Exactly solvable pieces for the mixed-spin (1, 3/2) Heisenberg model on a bond-depleted square-octagon lattice, J = (1/3, 3/4, 1, 1)

Spins 1 (A and B sites) and 3/2 (C sites) sit on an infinite square-octagon lattice with 1/12 of its bonds removed. Its 2D cell has eight sites (A1 to A4, B1, B2, C1, C2), and A3(−1,0) is A3 shifted by (−1,0) cells. Each cell's eleven bonds form four symmetry classes:
class 1, J₁ = 1/3: A1–B1, A2–B1, A3–B2, A4–B2 (making three-site paths)
class 2, J₂ = 3/4: A1–C1, A2–C1, A3–C2, A4–C2 (making three-site paths)
class 3, J₃ = 1: B1–B2 (making dimers)
class 4, J₄ = 1: A1–A3(−1,0), A2–A4(0,1) (making dimers)
H = Σ J Sᵢ·Sⱼ counts each bond once, with ħ = 1. Bound the ground-state energy per site, e.

Decimal bounds are rounded outwards (lower ones down, upper ones up). Gaps and percentages come from the printed numbers.

Let cₖ be the mean of ⟨S·S⟩ over class k. The classes have 1/2, 1/2, 1/8 and 1/4 bonds per site, so e = (1/6)c₁ + (3/8)c₂ + (1/8)c₃ + (1/4)c₄. An operator inequality on a small piece, averaged over its symmetry copies, constrains c₁, c₂, c₃ and c₄ in any state. Minimizing e under such constraints gives a lower bound. A piece's sites are numbered as listed, and a sum of spins shares its letter with its quantum number.

Single bonds allow −2 ≤ c₁, c₃, c₄ ≤ 1 for spins 1 and 1 and −5/2 ≤ c₂ ≤ 3/2 for spins 1 and 3/2, so e ≥ −97/48, with the optimum c = (−2, −5/2, −2, −2).

Stars.
(a) On the two-arm star {A1, A3(−1,0), C1}, K = S₂+S₃ and T = S₁+K give S₁·K = (1/2)T(T+1) − (1/2)K(K+1) − 1, with minimum −7/2 at (K, T) = (5/2, 3/2) (next −5/2 at (3/2, 1/2)). Its bonds 1–3 (class 2) and 1–2 (class 4) give c₂ + c₄ ≥ −7/2, which the last optimum's −9/2 violates.
(b) On the two-arm star {B1, A1, B2}, K = S₂+S₃ and T = S₁+K give S₁·K = (1/2)T(T+1) − (1/2)K(K+1) − 1, with minimum −3 at (K, T) = (2, 1) (next −2 at (1, 0), then −1 at (1, 1) and (2, 2)). Its bonds 1–2 (class 1) and 1–3 (class 3) give c₁ + c₃ ≥ −3, which the last optimum's −4 violates.
(c) On the two-arm star {C1, A1, A2}, K = S₂+S₃ and T = S₁+K give S₁·K = (1/2)T(T+1) − (1/2)K(K+1) − 15/8, with minimum −9/2 at (K, T) = (2, 1/2) (next −3 at (2, 3/2), then −5/2 at (1, 1/2)). Its two bonds of class 2 give 2c₂ ≥ −9/2, which the last optimum's −5 violates.
(d) On the three-arm star {A1, B1, A3(−1,0), C1}, K = S₂+S₃+S₄ and T = S₁+K give S₁·K = (1/2)T(T+1) − (1/2)K(K+1) − 1, with minimum −9/2 at (K, T) = (7/2, 5/2) (next −7/2 at (5/2, 3/2), then −5/2 at (3/2, 1/2)). Its bonds 1–2 (class 1), 1–4 (class 2) and 1–3 (class 4) give c₁ + c₂ + c₄ ≥ −9/2, which the last optimum's −13/2 violates.
By (a), (b), (c) and (d), e = (5/24)(c₂ + c₄) + (1/8)(c₁ + c₃) + (1/16)(2c₂) + (1/24)(c₁ + c₂ + c₄) ≥ −35/48 − 3/8 − 9/32 − 3/16 = −151/96, now at c = (−1, −9/4, −2, −5/4).

Complete multipartite pieces.
(e) On the square {A1, A2, B1, C1} (opposite corners first), K = S₁+S₂, L = S₃+S₄ and T = K+L give K·L = (1/2)T(T+1) − (1/2)L(L+1) − (1/2)K(K+1), with minimum −7 at (K, L, T) = (2, 5/2, 1/2) (next −11/2 at (2, 5/2, 3/2)). Its bonds 1–3, 2–3 (class 1) and 1–4, 2–4 (class 2) give 2c₁ + 2c₂ ≥ −7, which the last optimum's −13/2 satisfies.
They gain nothing, as c = (−1, −9/4, −2, −5/4) still satisfies the one inequality kept for these pieces.

Trial states give upper bounds.
Put A3, A4, B1 and C1 down and A1, A2, B2 and C2 up in every cell. Then 4 of 4, 4 of 4, 1 of 1 and 2 of 2 bonds are antiparallel, so c = (−1, −3/2, −1, −1) and e ≤ −53/48 < −1.1041.
On each antiparallel bond of class 2, 3 or 4, with i up and j down, now apply exp(−2iθ SˣᵢSʸⱼ), and write s = sin θ, u = cos θ. These gates commute, and a partner of spin S shortens a site's mean spin by u^(2S). Summing 2S over a site's partners gives m = 5 (A1, A2, A3, A4), 2 (B1, B2) and 4 (C1, C2). With g = uᵐ⁻¹, a gated bond's ⟨S·S⟩ is multiplied by gᵢgⱼ + s(gᵢ + gⱼ), and any other's by u^(2S) for each partner that its ends don't share:
  c₁ = −u⁷
  c₂ = −(3/2)u⁷ − (3/2)su³ − (3/2)su⁴
  c₃ = −u² − 2su
  c₄ = −u⁸ − 2su⁴
At s = 0.22, c ≈ (−0.8406, −1.8661, −1.3808, −1.2184) and e ≤ −1.3170.
Or isolate the two-arm stars {C1, A1, A2} and {C2, A3, A4} and the bond {B1, B2}, repeated in every cell. Rotation-averaged ground states make all other bonds vanish. On {C1, A1, A2}, K = S₂+S₃ and T = S₁+K give (3/4)S₁·K = (3/8)T(T+1) − (3/8)K(K+1) − 45/32, with minimum −27/8 at (K, T) = (2, 1/2). So e ≤ (−2 × 27/8 − 2)/8 = −35/32 = −1.09375.

Each row keeps the pieces above it, except in the last column. Gaps run from the exact fractions above to the −1.3170 of the gated state, relative to its magnitude.
pieces added | inequalities kept for these pieces (the strongest for each left side) | e ≥ | gap | e ≥ from these and single bonds
single bonds | 8 | −2.0209 | 53% | −2.0209
stars | 8 | −1.5730 | 19% | −1.5730
complete multipartite pieces | 1 | −1.5730 | 19% | −1.8542
The last column also rests on:
  for complete multipartite pieces, e = (5/24)c₂ + (1/8)c₃ + (1/4)c₄ + (1/12)(2c₁ + 2c₂) ≥ −25/48 − 1/4 − 1/2 − 7/12 = −89/48
Of the inequalities kept in all rows together, four aren't printed above, as no bound in the table needs them.

So −1.5730 ≤ e ≤ −1.3170. The gated state leaves slack 0.4155 in (a), 0.7786 in (b), 0.7678 in (c) and 0.5749 in (d). Multiplied by 5/24, 1/8, 1/16 and 1/24, that is 34%, 38%, 19% and 9% of the gap of 0.2560. With e ≤ −1.3170, the inequalities above force −1.862 ≤ c₁ ≤ 0.536; −2.250 ≤ c₂ ≤ −1.013; c₃ ≤ 0.048; c₄ ≤ −0.184.

Varying J₁ alone also uses:
  2c₁ ≥ −3, from equal weights on the two-arm star {B1, A1, A2}
  2c₁ + c₃ ≥ −4, from equal weights on the three-arm star {B1, A1, A2, B2}
The bound is then a broken line:
J₁ | optimal c | e ≥
0 to 1 | (−1, −9/4, −2, −5/4) | −45/32 − (1/2)J₁
1 to 5/4 | (−5/4, −9/4, −3/2, −1) | −41/32 − (5/8)J₁
5/4 to 2 | (−3/2, −2, −1, −1) | −9/8 − (3/4)J₁